Casimir inequalities for the spin-(½, 1, ½) Heisenberg three-leg ladder

Each cell n ∈ ℤ has spins aₙ, bₙ and cₙ of lengths ½, 1 and ½ (ħ = 1), and

H = Σₙ [2 (aₙ·aₙ₊₁ + bₙ·bₙ₊₁ + cₙ·cₙ₊₁) + aₙ·bₙ + bₙ·cₙ].

Bound the ground-state energy per cell, e, in exact rationals by adding angular momenta.

Bounds and percentage ranges are rounded outwards (lower ends down, upper ends up). The gap and percentages come from the printed bounds.

Averaged over n, let x = ⟨aₙ·aₙ₊₁ + cₙ·cₙ₊₁⟩/2, y = ⟨bₙ·bₙ₊₁⟩ and z = ⟨aₙ·bₙ + bₙ·cₙ⟩/2, so that e = 4x + 2y + 2z. A block here is two groups of spins, with one coupling inside each and one between them. The pairs in a group of total length A add up to [A(A + 1) − Σs(s + 1)]/2, and groups of lengths A ≥ B have a scalar product in [−B(A + 1), AB]. A block's lowest level, averaged over its images under the lattice's symmetries, is a linear inequality on the means, and a linear program combines these.

Single bonds give x ≥ −3/4, y ≥ −2 and z ≥ −1, so e ≥ −3 − 4 − 2 = −9.

Blocks of three spins:
- a₂·(a₁ + a₃) ≥ −½×(1 + 1), so x ≥ −1/2 (the last optimum had −3/4).
- a₁·(b₁ + a₂) ≥ −½×(3/2 + 1), so x + z ≥ −5/4 (was −7/4).
- b₂·(b₁ + b₃) ≥ −1×(2 + 1), so y ≥ −3/2 (was −2).
Then e = 2x + 2(x + z) + 2y ≥ −1 − 5/2 − 3 = −13/2 = −6.5. An optimal point is x = −1/2, y = −3/2, z = −3/4.

Blocks of four spins:
- a₂·(a₁ + b₂ + a₃) ≥ −½×(2 + 1), so 2x + z ≥ −3/2 (was −7/4).
- b₂·(b₁ + a₂ + b₃) ≥ −1×(5/2 + 1), so 2y + z ≥ −7/2 (was −15/4).
Then e = 2x + (2x + z) + (2y + z) ≥ −1 − 3/2 − 7/2 = −6. An optimal point is x = −1/2, y = −3/2, z = −1/2. Such blocks of five or six gain nothing in x, y and z alone.

All two-group blocks of up to six among seven consecutive spins (ordered a₁, b₁, c₁, a₂, …), with 10 unknowns, stay at −6.

From above, take products of blocks in which two groups at full length are coupled to their least total spin. The projection theorem gives the moments, and a bond between blocks has their product. Periods of 1, 2 and 3 cells were searched.
- Single spins, repeated every two cells: point a₁, c₁, b₂ up and b₁, a₂, c₂ down. Then x = −1/4, y = −1 and z = −1/2, so e ≤ −4.
- Pairs: nothing lower was found.
- Up to five spins: nothing lower was found.

Numerically, locally translation-invariant density matrices on 9 spins certify e ≥ −5.559 (0.6 s for the best cluster tried), and a matrix-product state of bond dimension 32 certifies e ≤ −5.240 (2 s). The gap between the rational bounds −6 and −4 is 2.00, about 38% of |e| ≈ 5.240. By the numerical bounds, the rational lower bound's own error is 22 to 38% of that gap.

The matrix-product state has x = −0.399, y = −1.303 and z = −0.519 (uncertified). Its excess over −6, which includes its own error, is the sum of each inequality's slack times its multiplier:

inequality | slack | multiplier | product
x ≥ −1/2 | 0.101 | 2 | 0.202
2x + z ≥ −3/2 | 0.183 | 1 | 0.183
2y + z ≥ −7/2 | 0.375 | 1 | 0.375

These products, from the rounded means, add up to 0.760.

With coupling J on the z bonds, e = 4x + 2y + 2Jz. Other blocks then matter too:
- b₂·(b₁ + a₂ + c₂ + b₃) ≥ −1×(3 + 1), so y + z ≥ −2.

J | optimal x, y, z | e ≥
0 to 2 | −1/2, −3/2, −1/2 | −5 − J
2 to 8 | −1/4, −1, −1 | −3 − 2J